A correlation in the Ising antiferromagnet on a two-dimensional net with coordination 5

The infinite net has sites A, B, C and D in each cell (x,y). The bonds are A–B, A–C, A–D, A–D(−1,0), A–D(0,−1), B–C, B–C(1,0), B–C(1,−1), B–D, C–D and their translates, where a bare letter means cell 0. Each site has a spin + or −, and δᵢⱼ is 1 for equal spins and 0 otherwise. The Boltzmann weight has a factor (2/3)^δᵢⱼ for each bond. Up to a shift of the energy's zero, that is H = −ΣJσᵢσⱼ with βJ = −0.203. Bound ⟨δᵢⱼ⟩ on sites B and C, averaged over the lattice's symmetries, in any periodic Gibbs state.

Bounds are rounded outwards (lower ones down, upper ones up), and the gaps between them come from the printed numbers.

Averaging over lattice symmetries and reversing all spins keeps a state Gibbs. In a Gibbs state any finite set of free sites has Boltzmann probabilities given its boundary (the Dobrushin–Lanford–Ruelle equations), but the boundary's distribution is unknown. So any quantity's average lies between its least and greatest conditional mean, and terms that average to zero by symmetry may be added to it first. The tables give these conditional means, with one boundary state for each distinct row of means, and in each ⟨X⟩ is the wanted average.

Let site 0 = A be free, with the boundary 1 = B, 2 = C, 3 = D, 4 = D(−1,0), 5 = D(0,−1). Take X = δ₀₃ and Y = δ₁₂. By symmetry ⟨X⟩ = ⟨Y⟩.
boundary | odds +:− | X | Y | X − (1/9)(X − Y) | X + (1/5)(X − Y)
+++++ | 32:243 | 32/275 | 1 | 0.215 | −0.060
++++− | 8:27 | 8/35 | 1 | 0.314 | 0.074
+++−− | 2:3 | 2/5 | 1 | 0.467 | 0.280
++−++ | 8:27 | 27/35 | 1 | 0.797 | 127/175
++−+− | 2:3 | 3/5 | 1 | 0.644 | 0.520
+−+++ | 8:27 | 8/35 | 0 | 64/315 | 0.274
+−++− | 2:3 | 2/5 | 0 | 0.356 | 0.480
+−+−− | 3:2 | 3/5 | 0 | 0.533 | 0.720
X − (1/9)(X − Y) is least at +−+++, so ⟨X⟩ ≥ 64/315. X + (1/5)(X − Y) is greatest at ++−++, so ⟨X⟩ ≤ 127/175.

Let sites 0 = A and 1 = D be free, with the boundary 2 = B, 3 = C, 4 = D(−1,0), 5 = D(0,−1), 6 = A(1,0), 7 = A(0,1). Take X = δ₀₁ and Y = δ₂₃. By symmetry ⟨X⟩ = ⟨Y⟩.
boundary | odds ++:+−:−+:−− | X | Y | X + (1/13)(X − Y) | X + (1/5)(X − Y)
++++++ | 256:1944:1944:6561 | 0.637 | 1 | 0.609 | 0.564
+++++− | 64:216:486:729 | 61/115 | 1 | 0.494 | 0.437
++++−− | 32:48:243:162 | 2/5 | 1 | 23/65 | 0.280
+++−+− | 16:54:54:81 | 97/205 | 1 | 0.433 | 0.368
+−++++ | 16:54:54:81 | 97/205 | 0 | 0.510 | 582/1025
+−+++− | 8:12:27:18 | 2/5 | 0 | 0.431 | 0.480
+−++−− | 24:16:81:24 | 48/145 | 0 | 0.356 | 0.397
X + (1/13)(X − Y) is least at ++++−−, so ⟨X⟩ ≥ 23/65. X + (1/5)(X − Y) is greatest at +−++++, so ⟨X⟩ ≤ 582/1025.

Let sites 0 = A, 1 = B and 2 = C be free, with the boundary 3 = D, 4 = D(−1,0), 5 = D(0,−1), 6 = C(1,0), 7 = C(1,−1), 8 = B(−1,0), 9 = B(−1,1). Take X = δ₀₃, Y = δ₁₂, V = δ₀₁ and W = δ₂₃. By symmetry ⟨X⟩ = ⟨Y⟩ and ⟨V⟩ = ⟨W⟩.
boundary | X | Y | V | W | X − (14/13)(X − Y) | X − (26/21)(X − Y) − (7/58)(V − W)
+++++++ | 0.301 | 0.522 | 0.522 | 0.301 | 0.539 | 0.548
++++++− | 92/335 | 146/335 | 0.554 | 0.492 | 0.448 | 0.467
+++++−− | 0.248 | 0.348 | 0.585 | 0.685 | 0.356 | 0.384
++++−++ | 92/335 | 146/335 | 146/335 | 92/335 | 0.448 | 0.455
++++−+− | 82/325 | 136/325 | 23/50 | 23/50 | 0.431 | 0.458
++++−−− | 8/35 | 2/5 | 17/35 | 23/35 | 0.413 | 0.462
+++−−++ | 0.248 | 0.348 | 0.348 | 0.248 | 0.356 | 0.360
+++−−+− | 8/35 | 2/5 | 164/455 | 194/455 | 0.413 | 0.449
+++−−−− | 32/155 | 71/155 | 58/155 | 97/155 | 0.477 | 0.548
++−++++ | 0.4916 | 0.5536 | 146/335 | 92/335 | 0.558 | 0.549
++−+++− | 23/50 | 23/50 | 23/50 | 23/50 | 0.460 | 0.460
++−++−− | 194/455 | 164/455 | 17/35 | 23/35 | 0.355 | 0.365
++−+−++ | 23/50 | 23/50 | 136/325 | 82/325 | 0.460 | 0.440
++−+−+− | 41/95 | 41/95 | 41/95 | 41/95 | 0.432 | 0.432
++−+−−− | 2/5 | 2/5 | 29/65 | 41/65 | 0.400 | 0.422
++−−−++ | 194/455 | 164/455 | 2/5 | 8/35 | 0.355 | 0.324
++−−−+− | 2/5 | 2/5 | 2/5 | 2/5 | 0.400 | 0.400
++−−−−− | 24/65 | 29/65 | 2/5 | 3/5 | 0.452 | 0.489
+−−++++ | 0.6851 | 0.5853 | 0.3482 | 0.2483 | 0.578 | 0.5495
+−−+++− | 23/35 | 17/35 | 164/455 | 194/455 | 0.473 | 0.453
+−−++−− | 97/155 | 58/155 | 58/155 | 97/155 | 11/31 | 0.345
+−−+−++ | 23/35 | 17/35 | 2/5 | 8/35 | 0.473 | 0.424
+−−+−+− | 41/65 | 29/65 | 2/5 | 2/5 | 0.432 | 0.402
+−−+−−− | 3/5 | 2/5 | 2/5 | 3/5 | 0.385 | 0.377
+−−−−++ | 97/155 | 58/155 | 71/155 | 32/155 | 11/31 | 0.284
+−−−−+− | 3/5 | 2/5 | 29/65 | 24/65 | 0.385 | 0.343
+−−−−−− | 54/95 | 41/95 | 41/95 | 54/95 | 0.421 | 0.416
X − (14/13)(X − Y) is least at +−−++−− and +−−−−++, so ⟨X⟩ ≥ 11/31. X − (26/21)(X − Y) − (7/58)(V − W) is greatest at +−−++++, so ⟨X⟩ ≤ 0.5495.

Using every such identity gives a linear program for the boundary states' probabilities. Each row below adds one set of free sites, which replaces any that it contains. Gaps are relative to |⟨δᵢⱼ⟩ − 1/2|, the distance from random states, which is 0.0685 at the last row's midpoint.
region added | unknowns | ⟨δᵢⱼ⟩ ≥ | ⟨δᵢⱼ⟩ ≤ | gap | time
each single site | 16 | 0.242 | 0.645 | 588% | 0.01 s
A, D | 20 | 0.355 | 0.566 | 308% | <0.01 s
A, B | 40 | 0.355 | 0.507 | 222% | 0.02 s
A, C | 60 | 0.358 | 0.500 | 207% | 0.03 s
A, B, C | 64 | 0.358 | 0.499 | 206% | 0.02 s
B(−1,0), A, C | 192 | 0.392 | 0.472 | 117% | 0.09 s
A, B, C, D | 172 | 0.392 | 0.472 | 117% | 0.05 s
A, B, D, A(1,0), C(1,0) | 300 | 0.413 | 0.450 | 54% | 0.2 s
A(1,−1), C(1,−1), D(1,−1), A, B, D | 572 | 0.417 | 0.446 | 42% | 0.7 s
A, B, C, D, A(0,1), B(0,1), C(0,1) | 1,280 | 0.424 | 0.439 | 22% | 8 s

In row 8, the range is [0.355, 0.550] from one region and its own symmetries alone, the same with identities between single sites and [0.411, 0.451] with those between pairs. The largest shifts, in total variation, that each neighbour alone can cause in a site's distribution sum to as much as 5×1/5 = 1.00, so Dobrushin's criterion does not apply. With the weight (2/3)^(δᵢⱼ) changed to w^(δᵢⱼ), row 8 gives [0.183, 0.491] at w = 1/3, [0.340, 0.455] at w = 1/2, [0.450, 0.461] at w = 4/5 and [0.468, 0.473] at w = 7/8.